A sum of squares for the XY model in a field on a tetrahedron

Each site has a spin ½ with Pauli matrices X, Y, Z, and a string is a product of these. Enclose the lowest eigenvalue E₀ of
  (a) H = −2X₁X₂ − 2X₁X₃ − 2X₁X₄ − 2X₂X₃ − 2X₂X₄ − 2X₃X₄ − 2Y₁Y₂ − 2Y₁Y₃ − 2Y₁Y₄ − 2Y₂Y₃ − 2Y₂Y₄ − 2Y₃Y₄ − 3Z₁ − 3Z₂ − 3Z₃ − 3Z₄
  (b) H = 3X₁X₂ + 3X₁X₃ + 3X₁X₄ + 3X₂X₃ + 3X₂X₄ + 3X₃X₄ + Y₁Y₂ + Y₁Y₃ + Y₁Y₄ + Y₂Y₃ + Y₂Y₄ + Y₃Y₄ − 3Z₁ − 3Z₂ − 3Z₃ − 3Z₄
  (c) H = 2X₁X₂ + 2X₁X₃ + 2X₁X₄ + 2X₂X₃ + 2X₂X₄ + 2X₃X₄ − 2Y₁Y₂ − 2Y₁Y₃ − 2Y₁Y₄ − 2Y₂Y₃ − 2Y₂Y₄ − 2Y₃Y₄ − 5Z₁ − 5Z₂ − 5Z₃ − 5Z₄

Bounds are rounded outwards (lower ones down, upper ones up). Percentages come from the rounded numbers as printed.

(a) Giving each term its own lowest eigenvalue, E₀ ≥ −36. The aim is to write the energy as a constant plus squares A†A, whose means cannot be negative. H is unchanged by the site permutations (1 2 3 4) and (1 2). Average the ground state over the group that these generate, and write ≃ between operators that then have equal means. Then H ≃ −12X₁X₂ − 12Y₁Y₂ − 12Z₁. In A†A, two strings with real coefficients leave a cross term only if they commute, and a relative factor i reverses that. Take
  A₁ = 9 − 5X₂X₃ − 5Y₁Y₂ + Z₁ − 4Z₂ − 5Z₄ − 2iY₁X₄ − 4iY₃X₄ + 5iX₁Y₄
    A₁†A₁ = 218 − 90X₂X₃ − 90Y₁Y₂ + 18Z₁ − 72Z₂ − 90Z₄ − 10Z₁X₂X₃ + 50X₂X₃Z₄ − 40X₂Z₃X₄ + 50Y₁Y₂Z₄ − 50Z₁Y₂Y₄ − 8Z₁Z₂ − 30Z₁Z₄ − 54X₁X₄ − 30Y₁Y₄ + 40Z₂Z₄ − 40Y₃Y₄ + 16Y₁Y₃ ≃ 218 − 144X₁X₂ − 144Y₁Y₂ − 144Z₁ + 2Z₁Z₂
Let W = A₁†A₁, and compare it with the energy term by term:
operator | coefficient in W | in 12H
X₁X₂ | −144 | −144
Y₁Y₂ | −144 | −144
Z₁ | −144 | −144
Z₁Z₂ | 2 | 0
1 | 218 | 0
So 12H ≃ W − 218 − 2Z₁Z₂. As ⟨W⟩ ≥ 0 and no string's mean exceeds 1 in size, E₀ ≥ (−218 − 2)/12 = −55/3 ≥ −18.3334.

For an upper bound, start from the state with X₁X₃ = Y₁Y₃ = X₂X₄ = Y₂Y₄ = 1. With c = cos θ and s = sin θ, U = exp(iθG/2) has U†PU = cP + i·sPG if P anticommutes with G. Apply U in turn for
  G = Z₁Y₃X₄, c₁ = 3/5, s₁ = 4/5
  G = X₁Y₂Z₃, c₂ = 21/29, s₂ = −20/29
  G = Z₁Y₂X₃, c₃ = 24/25, s₃ = −7/25
Only products of the fixed strings have nonzero means in the starting state, so ⟨X₁X₂⟩ = ⟨X₃X₄⟩ = s₁c₂ = 84/145, ⟨X₁X₃⟩ = ⟨X₂X₄⟩ = c₂c₃ − c₁s₂s₃ = 84/145, ⟨X₁X₄⟩ = ⟨X₂X₃⟩ = s₁c₃ = 96/125, ⟨Y₁Y₂⟩ = ⟨Y₃Y₄⟩ = −c₁s₂c₃ − c₂s₃ = 3/5, ⟨Y₁Y₃⟩ = ⟨Y₂Y₄⟩ = c₁ = 3/5, ⟨Y₁Y₄⟩ = ⟨Y₂Y₃⟩ = −s₂c₃ − c₁c₂s₃ = 2841/3625, ⟨Z₁⟩ = ⟨Z₂⟩ = ⟨Z₃⟩ = ⟨Z₄⟩ = 0. This gives ⟨H⟩ = −2·(84/145) − 2·(84/145) − 2·(96/125) − 2·(96/125) − 2·(84/145) − 2·(84/145) − 2·(3/5) − 2·(3/5) − 2·(2841/3625) − 2·(2841/3625) − 2·(3/5) − 2·(3/5) = −2268/145 ≤ −15.6413.

Hence −18.3334 ≤ E₀ ≤ −15.6413, a gap of 17% of the trial energy's depth below the spectrum's mean (at 0). Numerically (uncertified) E₀ ≈ −18.0000, so the upper bound has 88% of the slack.

(b) Term by term, E₀ ≥ −36. Average as before. Then H ≃ 18X₁X₂ + 6Y₁Y₂ − 12Z₁. Take
  A₁ = 3 + 3X₁X₄ + 3X₂X₄ + X₃X₄ − 2Z₄ + 2iY₁X₄ + 2iY₂X₄
    A₁†A₁ = 40 + 18X₁X₄ + 18X₂X₄ + 6X₃X₄ − 12Z₄ + 18X₁X₂ + 6X₁X₃ − 12Z₁ + 6X₂X₃ − 12Z₂ + 8Y₁Y₄ + 8Y₂Y₄ + 8Y₁Y₂ ≃ 40 + 72X₁X₂ − 36Z₁ + 24Y₁Y₂
Let W = A₁†A₁:
operator | in W | in 4H
X₁X₂ | 72 | 72
Y₁Y₂ | 24 | 24
Z₁ | −36 | −48
1 | 40 | 0
So 4H ≃ W − 40 − 12Z₁. Thus E₀ ≥ (−40 − 12)/4 = −13.

For an upper bound, take these blocks side by side (unnormalized, with Z = 1 on ↑):
  6|↑↑⟩ − |↓↓⟩ on sites 1 and 3, with ⟨X₁⟩ = ⟨Y₁⟩ = ⟨X₃⟩ = ⟨Y₃⟩ = 0, ⟨Z₁⟩ = ⟨Z₃⟩ = 35/37, ⟨X₁X₃⟩ = −12/37, ⟨Y₁Y₃⟩ = 12/37
  6|↑↑⟩ − |↓↓⟩ on sites 2 and 4, with ⟨X₂⟩ = ⟨Y₂⟩ = ⟨X₄⟩ = ⟨Y₄⟩ = 0, ⟨Z₂⟩ = ⟨Z₄⟩ = 35/37, ⟨X₂X₄⟩ = −12/37, ⟨Y₂Y₄⟩ = 12/37
A term's mean is the product of its parts' means in the blocks. This gives ⟨H⟩ = 3·(−12/37) + 3·(−12/37) + 12/37 + 12/37 − 3·(35/37) − 3·(35/37) − 3·(35/37) − 3·(35/37) = −468/37 ≤ −12.6486.

Hence −13 ≤ E₀ ≤ −12.6486, a gap of 2.8% of the trial energy's depth below the spectrum's mean (at 0). Numerically E₀ ≈ −12.8604, so the upper bound has 60% of the slack.

(c) Term by term, E₀ ≥ −44. Average as before. Then H ≃ 12X₁X₂ − 12Y₁Y₂ − 20Z₁. Take
  A₁ = 11X₁ + X₂ + 2X₃ + 2X₄ + 10iY₁ + iY₁Z₂ − 3iZ₁Y₂ − 2iZ₁Y₃ − 2iZ₁Y₄
    A₁†A₁ = 248 + 16X₁X₂ + 44X₁X₃ + 44X₁X₄ − 220Z₁ − 16Z₁Z₂ − 64Y₁Y₂ − 44Y₁Y₃ − 44Y₁Y₄ + 4X₂X₃ + 4X₂X₄ + 8X₃X₄ + 8Z₁Z₃ + 8Z₁Z₄ + 20Z₂ + 12Y₂Y₃ + 12Y₂Y₄ + 8Y₃Y₄ ≃ 248 + 120X₁X₂ − 200Z₁ − 120Y₁Y₂
Let W = A₁†A₁:
operator | in W | in 10H
X₁X₂ | 120 | 120
Y₁Y₂ | −120 | −120
Z₁ | −200 | −200
1 | 248 | 0
So 10H ≃ W − 248. As ⟨W⟩ ≥ 0, E₀ ≥ −124/5 = −24.8.

For an upper bound, start from the state with Z₁ = Z₂ = Z₃ = Z₄ = 1. Apply U in turn for
  G = X₂Y₃, c₁ = 12/13, s₁ = 5/13
  G = Y₃X₄, c₂ = 12/13, s₂ = 5/13
  G = X₁Y₃, c₃ = 12/13, s₃ = 5/13
  G = Y₂X₄, c₄ = 24/25, s₄ = 7/25
Then ⟨X₁X₂⟩ = ⟨X₁X₄⟩ = 0, ⟨X₁X₃⟩ = −c₁c₂s₃ = −720/2197, ⟨X₂X₃⟩ = −s₁c₂c₃c₄ + s₂c₃s₄ = −2364/10985, ⟨X₂X₄⟩ = −c₁s₄ = −84/325, ⟨X₃X₄⟩ = −c₁s₂c₃ = −720/2197, ⟨Y₁Y₂⟩ = s₁s₃ = 25/169, ⟨Y₁Y₃⟩ = s₃ = 5/13, ⟨Y₁Y₄⟩ = s₂s₃c₄ + s₁c₂s₃s₄ = 396/2197, ⟨Y₂Y₃⟩ = s₁ = 5/13, ⟨Y₂Y₄⟩ = s₁s₂c₄ + c₂s₄ = 1692/4225, ⟨Y₃Y₄⟩ = s₂c₄ + s₁c₂s₄ = 396/845, ⟨Z₁⟩ = c₃ = 12/13, ⟨Z₂⟩ = c₁c₄ = 288/325, ⟨Z₃⟩ = c₁c₂c₃ = 1728/2197, ⟨Z₄⟩ = c₂c₄ − s₁s₂s₄ = 3569/4225. This gives ⟨H⟩ = 2·(−720/2197) + 2·(−2364/10985) + 2·(−84/325) + 2·(−720/2197) − 2·(25/169) − 2·(5/13) − 2·(396/2197) − 2·(5/13) − 2·(1692/4225) − 2·(396/845) − 5·(12/13) − 5·(288/325) − 5·(1728/2197) − 5·(3569/4225) ≤ −23.3937.

Hence −24.8 ≤ E₀ ≤ −23.3937, a gap of 6.0% of the trial energy's depth below the spectrum's mean (at 0). Numerically E₀ ≈ −24.3311, so the upper bound has 67% of the slack.